Weighted cluster bounds for the infinite-U Hubbard model on the cubic lattice of columnar dimers at n = 5/8

Spin-½ electrons move on an infinite three-dimensional lattice with sites A and B in each cell, and the operators c are projected so that no site is doubly occupied. Each cell's bonds, with the far end's cell offset in brackets, are of three types:
  α (dimers): A–B, with t = 1
  β (between dimers): B–A(1,0,0), with t = 0.5
  γ (between dimers): A–A(0,1,0), B–B(0,1,0), A–A(0,0,1), B–B(0,0,1), with t = 0.5
Each site has six bonds.

  H = −Σ_bonds t T_ij,

with T_ij = Σ_σ (c†_iσ c_jσ + h.c.) and n_i = n_i↑ + n_i↓. There are n = 5/8 electrons per site, or 5/4 per cell, and e is the ground-state energy per site. How well do clusters of 2 to 10 sites bound e from below?

Bounds are rounded outwards (lower ones down, upper ones up). Unless stated otherwise, gaps and percentages come from the printed numbers.

Single bonds. Sharing each site's terms equally among its bonds writes H − μ Σ n_i, with μ = 3, as a sum of two-site operators h.
  α, 1 per cell: h = −T_12 − 0.5(n_1 + n_2). With N = 0 to 2 electrons the lowest levels are 0, −1.5 and −1.
  β, 1 per cell: h = −0.5 T_12 − 0.5(n_1 + n_2). The levels are 0, −1 and −1.
  γ, 4 per cell: the same h as β.
A cell has ⟨Σ n_i⟩ = 1.25, so e ≥ [−1.5 − 1 + 4 × (−1) + 3 × 1.25]/2 = −1.3750.

Upper bounds come from trial states. Uncorrelated sites, filled at random, have energy 0. A Fermi sea with one fixed spin direction on each site (a net spin of 0.31 per site) gives e ≤ −0.5856. Separate rods holding 2/3 of the bonds, in matrix-product states of bond dimension 50, give e ≤ −0.5492. A gap is the distance from a lower bound to −0.5856, relative to the energy 0.5856 gained over the uncorrelated sites.

Anderson's clusters. Averaging a ground state over the lattice's symmetries keeps its energy and gives equivalent terms equal means. All sites are equivalent. So if a cluster operator h has the same total coefficient, for each type of term, as one cell of H − μ Σ n_i, then 2e − 1.25μ = ⟨h⟩, which is at least the lowest level λ of h over all sectors of particle number and Sᶻ. Each bound has its own best μ, and a cluster's means refer to a mixture of the lowest states of h with the right density. Several clusters (I, II, …) may share h, and then their λ add. In equal sharing, each of them counts once for every symmetric copy that it has per cell. The table gives the lower bound on e when each total is shared equally, and when the shares are optimized. Sites are named by position, so B100 is site B of cell (1,0,0).
row | sites | shape | bonds | largest sector | equal weights | optimized | gap | seconds
(a) | A000 B000 A001; A000 B000 A100 | path; path | 1α 1γ; 1α 1β | 6 | −1.3463 | −1.2272 | 110% | <0.1
(b) | A000 B000 B001 A100 | star | 1α 1β 1γ | 12 | −1.1884 | −1.1163 | 91% | <0.1
(c) | A000 B000 A001 B001 A100 | 4-ring, one dangling site | 2α 1β 2γ | 30 | −1.1236 | −1.0332 | 76% | <0.1
(d) | A000 B000 B001 B010 A100 | star | 1α 1β 2γ | 30 | −1.0147 | −0.9532 | 63% | <0.1
(e) | A000 B000 A001 B001 A100 A101 | two 4-rings | 2α 2β 3γ | 90 | −1.0081 | −0.9838 | 68% | 0.1
(f) | B000 A001 B001 B002 B011 A101 | star | 1α 1β 3γ | 90 | −0.9095 | −0.8609 | 47% | 0.1
(g) | A000 B000 A001 B001 A010 B010 A100 | two 4-rings, one dangling site | 3α 1β 4γ | 210 | −0.9546 | −0.9062 | 55% | 0.2
(h) | B001 B010 A011 B011 B012 B021 A111 | star | 1α 1β 4γ | 210 | −0.8502 | −0.8032 | 37% | 0.2
(i) | A000 B000 A001 B001 A100 B100 A101 B101 | three 4-rings | 4α 2β 4γ | 560 | −0.9812 | −0.9740 | 66% | 0.3
(j) | A001 B001 B010 A011 B011 B012 B021 A111 | 4-ring, four dangling sites | 2α 1β 5γ | 560 | −0.9037 | −0.8030 | 37% | 1
(k) | A000 B000 A001 B001 A010 B010 A011 B011 A100 | six 4-rings, one dangling site | 4α 1β 8γ | 1680 | −0.8806 | −0.8518 | 45% | 0.8
(l) | A001 B001 B010 A011 B011 B012 A021 B021 A111 | two 4-rings, three dangling sites | 3α 1β 6γ | 1680 | −0.9126 | −0.8015 | 37% | 2
(m) | A000 B000 A001 B001 A010 B010 A011 B011 A100 A101 | seven 4-rings | 4α 2β 9γ | 4200 | −0.8486 | −0.8242 | 41% | 6
(n) | A001 B001 A010 B010 A011 B011 A012 B012 B021 A111 | three 4-rings, two dangling sites | 4α 1β 7γ | 4200 | −0.8988 | −0.7957 | 36% | 7
With equal weights (g), (i), (j), (k), (l) and (n) each lose to some smaller cluster. Optimized, (h) with 7 sites beats every equal-weight row. At equal size, optimized (d) beats (c), (f) beats (e), (h) beats (g), (j) beats (i), (l) beats (k) and (n) beats (m) despite having fewer bonds.

Number the sites as listed, from 1. Row (a) has bonds α 12, γ 13 in I and α 12, β 23 in II. Its optimized weights, at μ = 1.38, round to
  h on I = −0.8 T_12 − 2 T_13 − 1.5 n_1 + 0.23 n_2 − 0.94 n_3.
  h on II = −0.2 T_12 − 0.5 T_23 + 0.06 n_1 − 0.38 n_2 − 0.23 n_3.
With 0, 1, 2, … electrons the lowest levels are about 0.00, −3.343, −3.345, −2.21 on I; 0.00, −0.837, −0.834, −0.55 on II. The proved minima give e ≥ [−3.3450 − 0.8367 + 1.38 × 1.25]/2 ≥ −1.2284. A separate certificate, not shown, has less rounded coefficients, and its own minima over all particle numbers give −1.2272.

Row (d) has bonds α 12, β 25, γ 23 24. Its optimized weights, at μ = 1.03, round to
  h = −T_12 − 0.5 T_25 − 2(T_23 + T_24)/2 − 0.25 n_1 − 1.24 n_2 − 0.5(n_3 + n_4)/2 − 0.07 n_5.
The levels are about 0.00, −2.61, −3.181, −3.195, −3.194, −2.06. The proved minimum gives e ≥ [−3.1949 + 1.03 × 1.25]/2 = −0.9537. A separate certificate with less rounded coefficients gives −0.9532.

Row (f) has bonds α 23, β 36, γ 13 34 35. Its optimized weights, at μ = 0.88, round to
  h = −T_23 − 0.5 T_36 − 2(T_13 + T_34 + T_35)/3 − 0.37(n_1 + n_4 + n_5)/3 − 0.25 n_2 − 1.07 n_3 − 0.07 n_6.
The levels are about 0.00, −2.29, −2.812, −2.823, −2.822, −2.813, −1.76. The proved minimum gives e ≥ [−2.8227 + 0.88 × 1.25]/2 ≥ −0.8614. A separate certificate with less rounded coefficients gives −0.8609.

Row (l) has bonds α 12 45 78, β 59, γ 14 25 35 47 56 58. In its certificate, at μ = 0.82, h is the sum over rows of the coefficient times the average of the operators.
operators | equal share | mean at equal shares (uncertified) | optimized coefficient, rounded
T_ij on α bonds, total −1:
  T_12, T_78 | 2/3 | 0.76 | −0.05
  T_45 | 1/3 | 0.35 | −0.95
T_ij on γ bonds, total −2:
  T_14, T_47 | 1/3 | 0.55 | −0.08
  T_25, T_58 | 1/3 | 0.34 | −0.98
  T_35, T_56 | 1/3 | 0.44 | −0.94
n_i, total −1.64:
  n_1, n_7 | 2/9 | 0.52 | −0.04
  n_2, n_8 | 2/9 | 0.62 | −0.17
  n_3, n_6 | 2/9 | 0.77 | −0.15
  n_4 | 1/9 | 0.63 | −0.25
  n_5 | 1/9 | 0.50 | −0.95
  n_9 | 1/9 | 0.67 | −0.08
The terms that leave no choice add −0.5 T_59.
The levels are about 0.00, −2.05, −2.52, −2.57, −2.614, −2.628, −2.628, −2.623, −2.588, −1.64. The proved minimum gives e ≥ [−2.6285 + 0.82 × 1.25]/2 ≥ −0.8018. A separate certificate with less rounded coefficients gives −0.8015. Equal weights let ⟨T_12⟩ exceed ⟨T_45⟩ by 0.41, and the optimum brings both to about 0.59.

Reweighting (l) gains 0.1111, or 34% of its gap at equal weights. By the unrounded bounds of separate runs, reweighting only T_ij gives 70% of that gain and only n_i gives 32%.

The gap 0.2159 of (l) splits among the terms of H by the difference of their uncertified means:
term | coefficient per site | mean in the bound | in the best trial state | part of the gap
T_ij on α bonds | −0.5 | 0.5933 | 0.5734 | 0.010
T_ij on β bonds | −0.25 | 0.4206 | 0.2703 | 0.038
T_ij on γ bonds | −1 | 0.3997 | 0.2314 | 0.168

Result: −0.7957 ≤ e ≤ −0.5856, a gap of 36%. The lower bound comes from row (n), by a separate certificate that is not shown.